Heat-bath dynamics of a lattice gas with excluded distances

Each site of an infinite chain is empty (0) or holds a particle (1). There may be no pair of particles at distance 2. A configuration's weight has a factor 6 for each particle and 1/2 for each pair of particles at distance 1. At rate 1 each site is redrawn given all the others. Bound the generator's gap Δ in equilibrium.

All bounds are rounded outwards (lower ones down, upper ones up). The percentage width comes from the printed bounds, as does the percentage after “at least”, which is rounded down.

Minus the generator is H = Σhᵢ, with projectors hᵢ = 1 − (conditional average over site i). In each context, with a dot for that site, the odds of 0:1 are
1:6 in 00·00
1:3 in 00·10 01·00
Elsewhere its value is forced.
The moves connect all fillings of 3 or more sites, so only constants are invariant.

Path coupling gives Δ ≥ κ if a one-site difference between two copies always heals faster, by κ, than it spreads. It spreads to a neighbour at the difference of that neighbour's two flip rates. The worst contexts, one for each net rate:
context | healing rate | spreading rates at offsets −2,−1,1,2 | net
0000·0001 | 1 | 6/7, 3/28, 3/28, 0 | −1/14
0100·0010 | 1 | 3/4, 0, 0, 3/4 | −1/2
0001·0010 | 1 | 3/4, 3/28, 0, 3/4 | −17/28
0000·0010 | 1 | 6/7, 3/28, 0, 3/4 | −5/7
0000·0000 | 1 | 6/7, 3/28, 3/28, 6/7 | −13/14
So it fails.

H² is H plus anticommutators, and only nearby ones can be negative. They obey {hᵢ,hⱼ} ≥ −c(hᵢ + hⱼ), with c the largest canonical correlation below 1 between the two sites, given the rest. The leading cases at each distance, one for each nonzero value:
context | joint weights | c²
00··00 | [[1,6], [6,18]] | 18²/(7·24·7·24) = 9/784
00·0·00 | [[1,6], [6,0]] | 36²/(7·6·7·6) = 36/49
00·0·10 | [[1,3], [6,0]] | 18²/(4·6·7·3) = 9/14
00·1·00 | [[1,3], [3,0]] | 9²/(4·3·4·3) = 9/16
So c ≤ 3/28 and 6/7 at distances 1 and 2: H² ≥ (1 − 2Σc)H has coefficient −13/14 and fails.

The transfer matrix on 00, 01, 10, 11 is [[1,6,0,0], [0,0,1,3], [1,0,0,0], [0,0,1,0]]. From x⁴ − x³ − 6x − 18 = 0 its top eigenvalue is 2.714, with left vector (1, 2.210, 1.714, 2.443) and right (1, 0.2857, 0.3684, 0.1357). Unrounded, these give P(000) = 0.142, P(001) = 0.243, P(010) = 0.116, P(011) = 0.128, P(100) = 0.243, P(110) = 0.128.

Upper bounds. A test function Σₓe^(ikx)uₓ gives Δ ≤ f/S, its Dirichlet form over its variance, per site. Below, [w] is 1 where the string w occurs and 0 elsewhere. For u = [0] at k = π/2, f sums probability × rate × |change|² over one direction of each move that contributes: (1→0)1 0.1278 × 1/4 × 1; 0(1→0)0 0.1156 × 1/7 × 1; 1(1→0) 0.1278 × 1/4 × 1. S is the Fourier sum of the covariances at all distances, and both come from unrounded values. The best few distinct bounds from each length of string, with k the best multiple of π/2 or π/3 for each u:
u | mean | covariance at distance 0, 1, … | k | S | f | Δ ≤
[0] | 0.629 | 0.233, −0.0100, −0.138 | π/2 | 0.883 | 0.0804 | 0.0911
[00] | 0.385 | 0.237, −0.00655, −0.0962 | π/2 | 0.756 | 0.0969 | 0.129
[01] | 0.243 | 0.184, −0.0592, −0.0592 | π/2 | 0.505 | 0.0804 | 0.160
[001] | 0.243 | 0.184, −0.0592, −0.0592 | π/2 | 0.505 | 0.0804 | 0.160
[011] | 0.128 | 0.111, −0.0163, −0.0163 | π/2 | 0.253 | 0.0639 | 0.253
[1001] | 0.154 | 0.130, −0.0236, −0.0236, 0.0225 | π/2 | 0.274 | 0.0612 | 0.224
Optimizing u on 3, 4, 5, 7, 9 sites (2, 3, 6, 15, 40 parameters, 0.08 s) gives Δ ≤ 0.0879, 0.0879, 0.0692, 0.0690, 0.0689 at k = 25π/48.

Lower bounds. Let εₘ be the least nonzero level of m consecutive terms with the worst fixed boundary. Terms more than 2 apart commute, so their products are ≥ 0, and ‖h‖ ≤ 1. Squaring the block and adding its translates, as Knabe did, then gives Δ ≥ (mεₘ − 2²)/(m − 2), which no length below makes positive. A semidefinite program also finds a γ for which H² − γH splits into positive m-term pieces and positive distant products, so Δ ≥ γ.
m | largest matrix | εₘ ≥ | that boundary | unknowns in the program | γ | seconds
3 | 6 | 0.1982 | 00…10 | 12 | fails (≈ −0.58) | 0.03
4 | 9 | 0.1742 | 00…00 | 43 | fails (≈ −0.58) | 0.04
5 | 15 | 0.1210 | 01…10 | 130 | fails (≈ −0.032) | 0.06
6 | 25 | 0.1312 | 00…10 | 371 | fails (≈ −0.026) | 0.1
7 | 40 | 0.1302 | 00…10 | 1020 | 0.0629 | 0.7
8 | 64 | 0.1212 | 00…00 | 2754 | 0.0658 | 4
9 | 104 | 0.1033 | 01…10 | 7344 | 0.0667 | 84

So 0.0667 ≤ Δ ≤ 0.0689, a width of 3.2% of the upper bound. The level ε₉ exceeds Δ by at least 49%.